Magnetization curves of an Ising model on the Shastry–Sutherland lattice, with J₁, J₂, J₄, J₅ and J₆

The infinite Shastry–Sutherland lattice has sites (1,−2), (−2,−1), (2,1), (−1,2), repeated with periods (6,0) and (0,6), with metric R² = x² + y². Each site has a spin σ = ±1, and H = Σ J σᵢσⱼ, counting each pair once, with couplings labelled by symmetry class.

class | R² | example | pairs per site
1 | 8 | (4,−1) to (2,1) | 1/2
2 | 10 | (2,1) to (−1,2) | 2
4 | 32 | (1,−2) to (5,2) | 1/2
5 | 34 | (1,−2) to (−4,1) | 2
6 | 36 | (−4,1) to (2,1) | 2

Bound the least energy per site E₀ at each magnetization M from 0 to 1, for (J₁, J₂, J₄, J₅, J₆) = (5, 2, 1, 1, 1), (8, 1, 1, 3, −1), (−6, 7, 1, 6, 2) and (−5, 5, 4, 1, 1).

With spatial averages M = ⟨σ⟩ and C = ⟨σᵢσⱼ⟩, the energy per site is E = (1/2)J₁C₁ + 2J₂C₂ + (1/2)J₄C₄ + 2J₅C₅ + 2J₆C₆. An inequality that holds in every state of a small cluster can be averaged over all the cluster's symmetry images. That makes it a linear constraint on these moments in any configuration, periodic or not. Below, a, b, c, … are the values on a cluster's sites, in order, and brackets give the classes of their pairs. Coexisting domains of two structures attain the chord between their points (M, E). Kanamori's method proves a chord to be E₀ by writing E minus the chord as a sum of nonnegative terms.

For (5, 2, 1, 1, 1), E = (5/2)C₁ + 4C₂ + (1/2)C₄ + 2C₅ + 2C₆. A search of periodic cells suggests these structures, with moments (M, C₁, C₂, C₄, C₅, C₆):
I: σ = −1 only where 3x − y ≡ 1, 11 mod 12 (8-site cell); (0, −1, 0, −1, 0, −1); E = −5
II: σ = −1 only where x + y ≡ 1, 11 mod 12 (8-site cell); (1/2, 0, 0, 0, 0, 0); E = 0
III: σ = +1 everywhere; (1, 1, 1, 1, 1, 1); E = 11

On the pair a (−4,1), b (2,1) [in class 6], L₁ = ⟨(1−a)(1−b)⟩ = 1 − 2M + C₆ ≥ 0.
On (1,−2), (5,2) [in class 4], L₂ = ⟨(1−a)(1−b)⟩ = 1 − 2M + C₄ ≥ 0.
On (4,−1), (2,1) [in class 1], L₃ = ⟨(1−a)(1−b)⟩ = 1 − 2M + C₁ ≥ 0.
On the 4-site cluster a (4,−1), b (2,1), c (−1,2), d (1,4) [ab, cd in class 1; bc, bd in 2; ac, ad in 5], ⟨(a+b+c+d−1)²⟩ = 5 − 8M + 4C₁ + 4C₂ + 4C₅ ≥ 1, as the sum is odd, so L₄ = 1 − 2M + C₁ + C₂ + C₅ ≥ 0.
On a (−4,1), b (2,1), c (−1,2), d (1,4) [cd in 1; ac, bc, bd in 2; ad in 5; ab in 6], ⟨(a+b+c+d−1)²⟩ = 5 − 8M + 2C₁ + 6C₂ + 2C₅ + 2C₆ ≥ 1, so L₅ = 2 − 4M + C₁ + 3C₂ + C₅ + C₆ ≥ 0.
Chord I–II is exact, as E − (10M − 5) = L₁ + (1/2)L₂ + (1/2)L₃ + L₄ + L₅ ≥ 0.
On (1,−2), (−4,1) [in class 5], L₆ = ⟨(1−a)(1−b)⟩ = 1 − 2M + C₅ ≥ 0.
On (2,1), (−1,2) [in class 2], L₇ = ⟨(1−a)(1−b)⟩ = 1 − 2M + C₂ ≥ 0.
Chord II–III is exact, as E − (22M − 11) = 2L₁ + (1/2)L₂ + (5/2)L₃ + 2L₆ + 4L₇ ≥ 0.

So in a field, with energy E − hM, M = 0 for 0 < h < 10, M = 1/2 for 10 < h < 22 and M = 1 for h > 22. A linear program at fixed M also bounds E₀, starting from the range that the one-site moment leaves each term alone (Fréchet's inequalities). The table gives its bound at the M of I and II as larger clusters are admitted, and the worst gap there, relative to the 5 by which I beats a random arrangement with the same M, which has E = 0.

M | 0 | 1/2 | gap
each term alone (Fréchet) | −11 | 0 | 120%
plus L on ≤ 4 sites | −5 | 0 | 0

For (8, 1, 1, 3, −1), E = 4C₁ + 2C₂ + (1/2)C₄ + 6C₅ − 2C₆. The candidates are:
IV: σ = −1 only where y ≡ 1 mod 3 (4-site cell); (0, −1, 0, −1, 0, 1); E = −13/2
V: σ = −1 only where x − y ≡ 1 mod 3 (4-site cell); (1/2, 0, 0, 0, 0, 1); E = −2
III: M = 1, E = 21/2

On (−4,1), (2,1), (1,4) [bc in 2; ac in 5; ab in 6], (a−b+c)² ≥ 1 gives L₈ = 1 − C₂ + C₅ − C₆ ≥ 0.
Chord IV–V is exact, as E − (9M − 13/2) = (1/2)L₂ + 4L₄ + 2L₈ ≥ 0.
Chord V–III is exact, as E − (25M − 29/2) = (1/2)L₂ + 4L₃ + 6L₆ + 2L₇ + 2(1 − C₆) ≥ 0.
So M = 0 for 0 < h < 9, M = 1/2 for 9 < h < 25 and M = 1 for h > 25. At M = 0 the linear program's bound, with Fréchet's inequalities always kept, drops from −13/2 to −21/2 without L₄ and −21/2 without L₈. No other single L matters there.

For (−6, 7, 1, 6, 2), E = −3C₁ + 14C₂ + (1/2)C₄ + 12C₅ + 4C₆. The candidates are:
VI: σ = −1 only where x ≡ 1 mod 2 (4-site cell); (0, 1, −1, 1, −1, 1); E = −49/2
VII: σ = −1 only where y ≡ 1, 8 mod 9 (12-site cell); (1/3, 1, −1/3, −1/3, −1/3, 1/3); E = −21/2
VIII: σ = −1 only where x − y ≡ 1, 5, 15 mod 24 (16-site cell); (1/2, 1, 0, 1/2, 0, 0); E = −11/4
IX: σ = −1 only at (−7,−4), (−5,−2), (4,−1), (2,1), (10,5), (8,7), (−1,8), (1,10), with periods (18,0), (0,18) (36-site cell); (5/9, 1, 1/9, 1/9, 1/9, 1/9); E = 7/18
III: M = 1, E = 55/2

On (1,−2), (2,1), (5,2) [ab, bc in 2; ac in 4], (a+b+c)² ≥ 1 gives L₉ = 1 + 2C₂ + C₄ ≥ 0.
On a (1,−2), b (−4,1), c (2,1), d (1,4) [ac, cd in 2; ab, bd in 5; ad, bc in 6], ⟨(a+b+c+d−1)²⟩ = 5 − 8M + 4C₂ + 4C₅ + 4C₆ ≥ 1, so L₁₀ = 1 − 2M + C₂ + C₅ + C₆ ≥ 0.
Chord VI–VII is exact, as E − (42M − 49/2) = 8L₆ + 9L₇ + (1/2)L₉ + 4L₁₀ + 3(1 − C₁) ≥ 0.
On a (1,−2), b (−2,−1), c (4,−1), d (−1,2), e (5,2), f (1,4), g (−2,5), add these lines, whose means follow the arrows:
  −(d + g) − 3(e + f) − 4(a + b + c) → −20M
  −df → −C₁
  2(ab + ac + ce) + bd + fg → 8C₂
  2ae → 2C₄
  2cf + bf → 3C₅
  2(af + bc) + bg + de → 6C₆
  be − eg → 0, in a further class 7, with R² = 58
Over 2⁷ states the least sum is −10, so L₁₁ = 10 − 20M − C₁ + 8C₂ + 2C₄ + 3C₅ + 6C₆ ≥ 0.
Chord VII–VIII is exact, as E − ((93/2)M − 26) = (35/4)L₆ + (19/2)L₇ + (5/2)L₁₀ + (1/4)L₁₁ + (11/4)(1 − C₁) ≥ 0.
Chord VIII–IX is exact, as E − ((113/2)M − 31) = (5/2)L₁ + (45/4)L₆ + 12L₇ + (1/4)L₁₁ + (11/4)(1 − C₁) ≥ 0.
Chord IX–III is exact, as E − (61M − 67/2) = 4L₁ + (1/2)L₂ + 12L₆ + 14L₇ + 3(1 − C₁) ≥ 0.
So M = 0 for 0 < h < 42, M = 1/3 for 42 < h < 93/2, M = 1/2 for 93/2 < h < 113/2, M = 5/9 for 113/2 < h < 61 and M = 1 for h > 61. At M = 0 the linear program's bound drops from −49/2 to −51/2 without L₉. No other single L matters there.

For (−5, 5, 4, 1, 1), E = −(5/2)C₁ + 10C₂ + 2C₄ + 2C₅ + 2C₆. The candidates are:
VI: M = 0, E = −21/2
VII: M = 1/3, E = −13/2
IX: M = 5/9, E = −13/18
III: M = 1, E = 27/2

Chord VI–VII is exact, as E − (12M − 21/2) = 4L₇ + 2L₉ + 2L₁₀ + (5/2)(1 − C₁) ≥ 0.
Chord VII–IX is exact, as E − (26M − 91/6) = (4/3)L₂ + L₆ + (22/3)L₇ + (1/3)L₁₁ + (13/6)(1 − C₁) ≥ 0.
Chord IX–III is exact, as E − (32M − 37/2) = 2L₁ + 2L₂ + 2L₆ + 10L₇ + (5/2)(1 − C₁) ≥ 0.
So M = 0 for 0 < h < 12, M = 1/3 for 12 < h < 26, M = 5/9 for 26 < h < 32 and M = 1 for h > 32. At M = 0 the linear program's bound drops from −21/2 to −29/2 without L₉. No other single L matters there.

The searches whose results were kept took 0.2 s, with candidate clusters and inequalities already listed.